A moment hierarchy for Mn₁₀Fe as a nonagonal bipyramid

Sites 1…10 are Mn²⁺ (s = 5/2); site 11 is Fe³⁺ (s = 5/2). H = Σ J Sᵢ·Sⱼ over 27 bonds (model values, cm⁻¹):
J = 4 on 1–11, 2–11, 3–11, 4–11, 5–11, 6–11, 7–11, 8–11, 9–11
J = 3 on the path 1–2–…–10, 1–9, 1–10, 2–10, 3–10, 4–10, 5–10, 6–10, 7–10, 8–10
It has 3.6×10⁸ states and 18 site symmetries. Enclose its ground-state energy E₀.

Bounds are rounded outwards (lower ones down, upper ones up). Gaps and percentages come from the printed bounds.

Luttinger–Tisza. As a matrix, J + diag(μ) ⪰ 0 for μ = 5.64 on {1…9}, 16.24 on {10} and 21.65 on {11}. Then H + ½Σ μSᵢ² is a sum of squares, and E₀ ≥ −½Σ μ s(s+1) = −½(9×5.64×8.75 + 16.24×8.75 + 21.65×8.75) ≥ −387.85. With s² instead, unentangled states have ⟨H⟩ ≥ −277.04.

Or split H into solvable pieces and their symmetry images, and add up the minima. S(A) sums the spins on the sites A:
  S₁₀·S(1…9) ≥ −(5/2)×(45/2 + 1) = −58.75
  0.5 S(1,2,10)² ≥ 0.5×(1/2)×(3/2) = 0.375 [9 images]
  S(1,2,11)² ≥ (1/2)×(3/2) = 0.75 [9 images]
Pairs in several pieces get their full J: 2 + 1 = 3 on 1–2; 3×1 = 3 on 1–10; 2×2 = 4 on 1–11 (and pairs equivalent by symmetry). Subtract the squares' s(s+1) terms, 40.5×8.75 = 354.375. So E₀ ≥ −58.75 + 9×0.375 + 9×0.75 − 354.375 = −403.

From above, couple spins of sizes a and b to c (a ⊗ b → c), step by step. In a coupled state Sᵢ acts as gᵢS(A) (projection theorem), with g = 1 at first. Joining A to B adds the energy K times the product S(A)·S(B), where K = Σ J gᵢgⱼ over the bonds between them:
  Align S(1,3,6,8) to 10: g = 1/4.
  Align S(2,5,7,9) to 10: g = 1/4.
  Align S(10,11) to 5: g = 1/2.
  S(1,3,6,8) with S(2,5,7,9), 10 ⊗ 10 → 11: product (132 − 110 − 110)/2 = −44, K = 7×3×(1/4)×(1/4) = 1.3125, energy −57.75; g scales by 1/2 and 1/2.
  S(1,2,3,5…9) with S₄, 11 ⊗ 5/2 → 27/2: product (195.75 − 132 − 8.75)/2 = 27.5, K = 2×3×(1/8) = 0.75, energy 20.625; g scales by (132 + 27.5)/195.75 = 22/27 and 5/27.
  S(1…9) with S(10,11), 27/2 ⊗ 5 → 17/2: product (80.75 − 195.75 − 30)/2 = −72.5, K = 8×3×(11/108)×(1/2) + 8×4×(11/108)×(1/2) + 3×(5/27)×(1/2) + 4×(5/27)×(1/2) = 3.5, energy −253.75.
So E₀ ≤ −57.75 + 20.625 − 253.75 = −290.875, with S = 17/2.

Matrix-product states of spin 15/2 keeping 10, 30, 100 and 300 multiplets (16 s) certify E₀ ≤ −295.29, −303.17, −305.45 and −305.53. From below, minimize ⟨H⟩ over moments that obey ⟨O†O⟩ ≥ 0 for O in a growing span of operators, and two commutator conditions that any ground state meets. Quadratics are Sᵢ·Sⱼ, Sᵢ×Sⱼ and the symmetric traceless tensors SᵢᵃSⱼᵇ (also with i = j). Gaps are relative to the best trial energy, −305.53:
  the identity and the 11 spins, which is Luttinger–Tisza with the best μ (7 moments, <0.1 s): E₀ ≥ −387.79, gap 27%
  + quadratics on the 27 bonds (75 moments, <0.1 s): E₀ ≥ −322.64, gap 5.6%
  + quadratics on all 55 pairs (119 moments, 0.1 s): E₀ ≥ −311.49, gap 2.0%
  + ⟨[H, Sᵢ·Sⱼ×Sₖ]⟩ = 0 (119 moments, 0.1 s): E₀ ≥ −311.48, gap 1.9%
  + ⟨[O†, [H, O]]⟩ ≥ 0 (119 moments, 0.4 s): E₀ ≥ −310.60, gap 1.7%
  + Sᵢ(Sⱼ·Sₖ) and Sᵢ·Sⱼ×Sₖ on connected sites (1106 moments, 4 s): E₀ ≥ −307.35, gap 0.60%
So −27.941 ≤ E₀/11 ≤ −27.775. Entanglement gains at least −277.04 + 305.53 = 28.49 cm⁻¹, and the enclosure's width, 1.82, is 6.4% of that.

The quadratics gain 76.3 in reaching −311.49. That bound falls to −323.47 (16% of the gain lost) without Sᵢ·Sⱼ, falls to −375.48 (84% of the gain lost) without Sᵢ×Sⱼ and barely changes without the tensors.

Uncertified mean ⟨Sᵢ·Sⱼ⟩ in the last relaxation (trial state in brackets):
  distance 1: −2.66 (−2.57) on 9 pairs like 1–2, −3.74 (−3.75) on 9 pairs like 1–10, −3.74 (−3.75) on 9 pairs like 1–11
  distance 2: 5.11 (5.04) on 9 pairs like 1–3, −0.10 (−0.05) on 9 pairs like 1–4, 2.60 (2.57) on 9 pairs like 1–5, 6.25 (6.25) on 10–11
The pieces' gap of 32% arises as the trial state's unrounded correlations give S₁₀·S(1…9) ≈ −34 against −58.75, 0.5 S(1,2,10)² ≈ 3.1 against 0.375 and S(1,2,11)² ≈ 6.1 against 0.75.

With ⟨H⟩ at most the trial energy, quadratics and commutators certify that in any ground state ⟨Sᵢ·Sⱼ⟩, averaged over the 9 pairs like 1–2, is in [−4.42, −0.85], out of [−8.75, 6.25]. Likewise 26.3 ≤ S(S+1) ≤ 113.1, so the total spin is between 11/2 and 19/2.